Free energy of the spin-½ Heisenberg antiferromagnet in a field on the deltoidal trihexagonal lattice at T = 5

The infinite deltoidal trihexagonal lattice has sites A to F in each cell (x,y). The bonds are A–B, A–C, A–F(0,−1), B–D(−1,0), B–E, B–E(0,−1), C–D, C–E, C–E(1,−1), D–F, E–F, E–F(−1,0) and their translates, where a bare letter means cell 0. Each site has Pauli matrices σ = (X, Y, Z), and H is the sum of σᵢ·σⱼ over bonds and −2 Zᵢ over sites. Bound f = −T ln tr e^(−H/T) per site.

Bounds are rounded outwards (lower ones down, upper ones up). Gaps and their scale Δ come from the printed numbers, and Δ is rounded up.

Cover the lattice with copies of a tile of N sites. The product of their Gibbs states gives Nf ≤ −T ln tr e^(−H_tile/T) + ⟨cut bonds⟩ (Gibbs–Bogoliubov). For a lower bound, put bonds related by H's symmetries in one class, and divide each coupling in the tile by the share of its class that the tiles keep. H is then the mean of that tiling's symmetric images, and as f is concave in H, Nf is at least the scaled tile's free energy.

The tile 1 = A, 2 = B, 3 = C, 4 = D, 5 = E, 6 = F has these levels, with Sᶻ = ΣZᵢ/2.
total spin 0: the characteristic polynomial has the factor E³ + 15E² + 27E − 51, and the levels are −12.518, −5, −3.611, −1, 1.128
total spin 1: the characteristic polynomial has the factor E⁴ + 10E³ − 8E² − 138E + 7, and the levels are −9.241, −2 − √17, −5, −4.296, −3, 0.051, 1, −2 + √17, 3.486
total spin 2: −3, 1 (×2), 3, 5
total spin 3: 7
These are without the field, which adds −4 Sᶻ.
With them unrounded, the trace is e^(2.65) + e^(2.50) + e^(11/5) + e^(2.02) + e^(1.85) + … ≈ 134.657, and the cut bonds add 0.26828, so f ≤ −4.0408. Scaling 1–2, 1–3, 3–4, 4–6 by 3/2 and 2–5, 3–5, 5–6 by 2 makes the trace e^(4.24) + e^(4.01) + e^(3.21) + e^(3.05) + e^(2.84) + … ≈ 307.25, so f ≥ −4.7731.

These are the bounds from the most compact tiles found, with times that leave out that search.
N | bonds kept | f ≥ | f ≤ | time
6 | 7 of 12 | −4.7731 | −4.0408 | 0.03 s
12 | 16 of 24 | −4.6210 | −4.0920 | 4 s

Now order the sites by y, then x, then letter. Give each a shield, a few earlier sites, and let h be its bonds to earlier sites plus its field. By strong subadditivity, f is at least the mean over sites of ⟨h⟩ − T[S(site and shield) − S(shield)]. Each term alone is at least −T ln λmax(R), where R is e^(−h/T) traced over the site.
A has the earlier neighbour F(0,−1), and R has eigenvalues 2.128, 2.486. Its shield then grows by E(1,−1), D(−1,0), E(0,−1).
B has the earlier neighbours A, D(−1,0), E(0,−1), and R has eigenvalues 2.128 (×2), 2.345, 2.486 (×2), 2.714, 3.101, 3.510. Its shield then grows by F(−1,0).
C has the earlier neighbours A, E(1,−1), and R has eigenvalues 2.162, 2.189, 2.549, 2.929. Its shield then grows by F(−1,0), B.
D has the earlier neighbour C, and R has eigenvalues 2.128, 2.486. Its shield then grows by E(1,−1), F(−1,0), B.
E has the earlier neighbours C, B, F(−1,0), and R has eigenvalues 2.128 (×2), 2.345, 2.486 (×2), 2.714, 3.101, 3.510. Its shield then grows by D.
F has the earlier neighbours E, D, and R has eigenvalues 2.162, 2.189, 2.549, 2.929. Its shield then grows by E(2,−1), E(1,−1).
So −(5/6) ln(2.486 × 3.510 × 2.929 × 2.486 × 3.510 × 2.929) gives f ≥ −5.41. The Markov entropy decomposition instead minimizes that mean over density matrices that agree wherever their images under H's symmetries overlap, with shields grown to k sites. Its gap to the best tiling's f ≤ −4.0920 is given relative to Δ = 0.861, the most that the best lower bound lets f lie below −T ln 2.
k | unknown averages | f ≥ | gap/Δ | time
1 | 50 | −4.5398 | 52% | 0.3 s
2 | 50 | −4.4356 | 40% | 0.2 s
3 | 148 | −4.3776 | 33% | 0.6 s
4 | 611 | −4.3261 | 27% | 2 s

These are some uncertified averages in the density matrices that attain those bounds.
average | k = 1 | k = 2 | k = 4
⟨XX⟩ on A, B | −0.283 | −0.247 | −0.223
⟨ZZ⟩ on A, B | −0.226 | −0.191 | −0.166
⟨XX⟩ on B, E | −0.302 | −0.281 | −0.230
⟨ZZ⟩ on B, E | −0.266 | −0.251 | −0.202
⟨Z⟩ on A | 0.199 | 0.213 | 0.213
⟨Z⟩ on B | 0.181 | 0.185 | 0.197
⟨Z⟩ on E | 0.091 | 0.089 | 0.091
⟨ZZ⟩ on A, E(1,−1) | 0.310 | 0.127 | 0.091
⟨ZZ⟩ on A, D(−1,0) | 0.327 | 0.338 | 0.088

With translations as the only lattice symmetry, k = 3 gives −4.4288. For comparison, the high-temperature series −T ln 2 − 5T⁻¹ + 6T⁻² − (38/3)T⁻³ is no bound. It is set beside the bounds on f here.
T | k = 3 ≥ | tiles ≤ | series
20 | −14.111 | −14.048 | −14.100
10 | −7.409 | −7.278 | −7.384
5 | −4.378 | −4.092 | −4.327
5/2 | −3.396 | −2.788 | −3.584
5/4 | −3.354 | −2.399 | −7.512